Bose–Hubbard model on the simple cubic lattice at filling 2/3

Each site of the infinite simple cubic lattice holds any number of bosons, n = b†b. A site has 6 neighbours.
H = −Σ_⟨ij⟩ K_ij + Σ u_i, with K_ij = b_i†b_j + h.c. and u = 4n(n − 1).
Bound e, the lowest energy per site at mean density ⟨n⟩ = 2/3.

Bounds and percentage ranges are rounded outwards (lower ends down, upper ends up). Gaps and other percentages come from the printed numbers.

Anderson's bound writes H as a sum of overlapping cluster Hamiltonians h, each at least its lowest level. A chemical potential handles the density: replacing u by v = u + 2.65n shifts e by 53/30. Each h conserves N = Σ n, so small N can be diagonalized (levels at or near the minimum are rounded down, to certified floors). For the tail of large N, h is bounded by a sum of one-site floors, since ±K_ij ≤ n_i + n_j.
A bond has h = −K₁₂ + (1/6)(v₁ + v₂). On |1, 1⟩, |2, 0⟩ (symmetrized) it is [53/60, −2; −2, 133/60]. For N = 0…2 the lowest levels are 0, −0.5584, −0.5582. For whole n the floor is (2/3)n² − 1.225n ≥ 0.7n − 151/120 on each end, so h ≥ 0.7N − 151/60, which is at least −0.4167 from N = 3 on. So e ≥ −53/30 + 3 × (−0.5584) ≥ −3.442.

For the star of bonds around a site, let h be 0.55u + 1.22n at the centre, plus the mean of 0.45u + 1.43n − 3K over its 6 neighbours. For N = 0…7 the lowest levels are 0, −0.59, −0.94, −1.15, −1.25, −1.2494, −1.151, −0.953, and none is below −0.654 from there to N = 13. For whole n the floor is 2.2n² − 3.98n ≥ 0.7n − 2.48 on the centre and 0.3n² − (337/600)n ≥ 0.7n − 397/300 on each of 6 tips, so h ≥ 0.7N − 10.42, which is at least −0.62 from N = 14 on. The stars add up to H with u replaced by u + 2.65n, so e ≥ −53/30 − 1.25 ≥ −3.017.

Trial states bound e from above. The best Gutzwiller product of one-site states that was found has probabilities P(0), P(1), … ≈ 0.429, 0.480, 0.086, 0.005, <0.001, … with |⟨b⟩| = 0.78. From its unrounded amplitudes, on-site energy 0.8085 and hopping −3.6296 give e ≤ −2.821. Products of clusters of 2 sites, holding 1/6 of the bonds, give −2.827. Those of 4 sites, holding 1/3 of the bonds, give −2.834.

In the table, a cluster's bonds first have equal weights within a class, each with its share of its ends. Then each u, n and bond gets its own weight. The chemical potential is optimized for every entry. Sectors up to the listed N are certified one by one, on symmetric states, which hold the lowest level by Perron–Frobenius. A double star is a bond and every bond that touches it. An asterisk means that the tail's floor is reached, so a higher N could do better. Gaps from the reweighted bounds to −2.834 are relative to T = 3.63, the size of the hopping energy in the cluster product.
clusters | sites | N ≤ | states in the largest sector | e ≥ (equal) | e ≥ (reweighted) | gap | seconds
bonds | 2 | 24 | 13 | −3.442 | −3.442 | 17% | 0.08
4-rings | 4 | 7 | 20 | −3.168 | −3.168 | 9.2% | 0.04
two 4-rings on one bond | 6, 6 | 11 | 1120 | −3.102 | −3.087 | 7.0% | 1
stars | 7 | 13 | 298 | −3.019 | −3.017 | 5.0% | 0.4
double stars | 12 | 20 | 75098 | −2.997* | −2.973* | 3.8% | 33

For the double stars, leaving the weights of n, of u or of the bonds unoptimized gives −2.976, −2.977 or −2.984. With all weights free, also making equivalent sites agree on every P(n) up to n = 4 gives −2.969. Thus −2.969 ≤ e ≤ −2.834, and the Gutzwiller bound is too high by 0.35% to 4.1% of T.

With the hopping scaled by s, using reweighted stars:
s | e ≥ | Gutzwiller e ≤ | its largest |⟨b⟩|
1/4 | −0.522 | −0.438 | 0.61
1/2 | −1.256 | −1.113 | 0.72
3/4 | −2.108 | −1.934 | 0.76
5/4 | −3.954 | −3.742 | 0.79
3/2 | −4.908 | −4.683 | 0.80
2 | −6.845 | −6.600 | 0.80
As e is concave in s, the true hopping energy at s = 1 is at least (−6.845 + 2.834)/1 = −4.011 and at most (−2.834 + 1.256)/0.5 = −3.156.